Two-orbital bosons with pair exchange on the triangular tube at filling 1/2

Each site of the infinite triangular tube (three legs, joined by a triangle of rungs at every step) holds any number of bosons a and b, with n = n_a + n_b. A site has 2 leg bonds and 2 rung bonds.
H = −Σ_leg K_ij − 2 Σ_rung K_ij + Σ u_i, with K_ij = a_i†a_j + b_i†b_j + h.c. and u = (15/4)n(n − 1) − ¾(a†² + b†²)(a² + b²).
Bound e, the lowest energy per site at mean density ⟨n⟩ = 1/2.

Bounds and percentage ranges are rounded outwards (lower ends down, upper ends up). Gaps and other percentages come from the printed numbers.

Anderson's bound writes H as a sum of overlapping cluster Hamiltonians h, each at least its lowest level. A chemical potential handles the density: replacing u by v = u + 4n shifts e by 2. Each h conserves N = Σ n, so small N can be diagonalized (levels at or near the minimum are rounded down, to certified floors). For the tail of large N, h is bounded by a sum of one-site floors, since ±K_ij ≤ n_i + n_j, and (a†² + b†²)(a² + b²) ≤ n² gives u ≥ −(15/4)n + 3n².
A leg bond has h = −K₁₂ + (1/6)(v₁ + v₂). On |b, b⟩, |a, b⟩, |a, a⟩, |b², 0⟩, |ab, 0⟩, |a², 0⟩ (symmetrized) it is [4/3, 0, 0, −2, 0, 0; 0, 4/3, 0, 0, −2, 0; 0, 0, 4/3, 0, 0, −2; −2, 0, 0, 7/3, 0, −1/4; 0, −2, 0, 0, 31/12, 0; 0, 0, −2, −1/4, 0, 7/3]. For N = 0…3 the lowest levels are 0, −0.3334, −0.327, 0.237. For whole n the floor is 0.5n² − (23/24)n ≥ 0.6n − 67/60 on each end, so h ≥ 0.6N − 67/30, which is at least 0.1666 from N = 4 on.
A rung bond has 2 times the h of a leg bond.
So e ≥ −2 − 0.3334 − 0.6668 ≥ −3.001.

For the star of bonds around a site, let h be 0.54u + 2.18n at the centre, plus the mean of 0.17u + 0.61n − K over its 2 leg neighbours, plus the mean of 0.29u + 1.42n − 2K over its 2 rung neighbours. For N = 0…5 the lowest levels are 0, −0.381, −0.5803, −0.5793, −0.463, −0.172, and none is below 0.237 from there to N = 9. For whole n the floor is 1.62n² − 2.845n ≥ 0.7n − 1.925 on the centre, 0.255n² − 0.51375n ≥ 0.7n − 1.4075 on each of 2 tips and 0.435n² − 0.83375n ≥ 0.7n − 1.3275 on each of 2 tips, so h ≥ 0.7N − 7.395, which is at least −0.395 from N = 10 on. The stars add up to H with u replaced by u + 4.21n, so e ≥ −2.105 − 0.5803 ≥ −2.686.

Trial states bound e from above. The best Gutzwiller product of one-site states that was found has probabilities P(0), P(1), … ≈ 0.562, 0.379, 0.056, 0.003, <0.001, … with a condensate amplitude of 0.69. From its unrounded amplitudes, on-site energy 0.372 and hopping −2.851 give e ≤ −2.479. Products of clusters of 2 sites, holding 1/6 of the leg bonds and 1/3 of the rung bonds, give −2.489. Matrix-product states of bond dimension 2, 4 and 8 give −2.544, −2.558 and −2.563.

In the table, a cluster's bonds first have equal weights within a class, each with its share of its ends. Then each u, n and bond gets its own weight. The chemical potential is optimized for every entry. Sectors up to the listed N (lower for a row's smaller clusters) are certified one by one, on symmetric states, which hold the lowest level by Perron–Frobenius. A star's rim is the bonds among its tips. Gaps from the reweighted bounds to −2.563 are relative to T = 2.86, the size of the hopping energy in the matrix-product state.
clusters | sites | N ≤ | states in the largest sector | e ≥ (equal) | e ≥ (reweighted) | gap | seconds
bonds | 2, 2 | 18 | 670 | −3.001 | −3.001 | 15% | 0.8
pairs of adjacent bonds of one class | 3, 3 | 7 | 416 | −2.794 | −2.793 | 8.0% | 0.4
triangles + leg bonds | 3, 2 | 7 | 152 | −2.859 | −2.805 | 8.5% | 0.1
4-rings | 4 | 8 | 1635 | −2.781 | −2.781 | 7.6% | 0.1
stars | 5 | 10 | 26978 | −2.690 | −2.685 | 4.3% | 5
stars with their rims | 5 | 10 | 26978 | −2.691 | −2.685 | 4.3% | 5
sections 2 sites long | 6 | 12 | 114533 | −2.666 | −2.666 | 3.6% | 15

At the optimum the 6-site cluster has N = 3, and P(n) ≈ 0.546, 0.409, 0.044, 0.001, <0.001, …, against 0.552, 0.397, 0.049, 0.002, <0.001, … in the matrix-product state. Thus −2.666 ≤ e ≤ −2.563, and the Gutzwiller bound is too high by 2.9% to 6.6% of T.

With the hopping scaled by s, using reweighted 4-rings:
s | e ≥ | Gutzwiller e ≤
1/4 | −0.627 | −0.476
1/2 | −1.324 | −1.095
3/4 | −2.047 | −1.774
5/4 | −3.520 | −3.197
3/2 | −4.263 | −3.924
2 | −5.753 | −5.391
As e is concave in s, the true hopping energy at s = 1 is at least (−5.753 + 2.563)/1 = −3.19 and at most (−2.563 + 0.627)/0.75 < −2.581.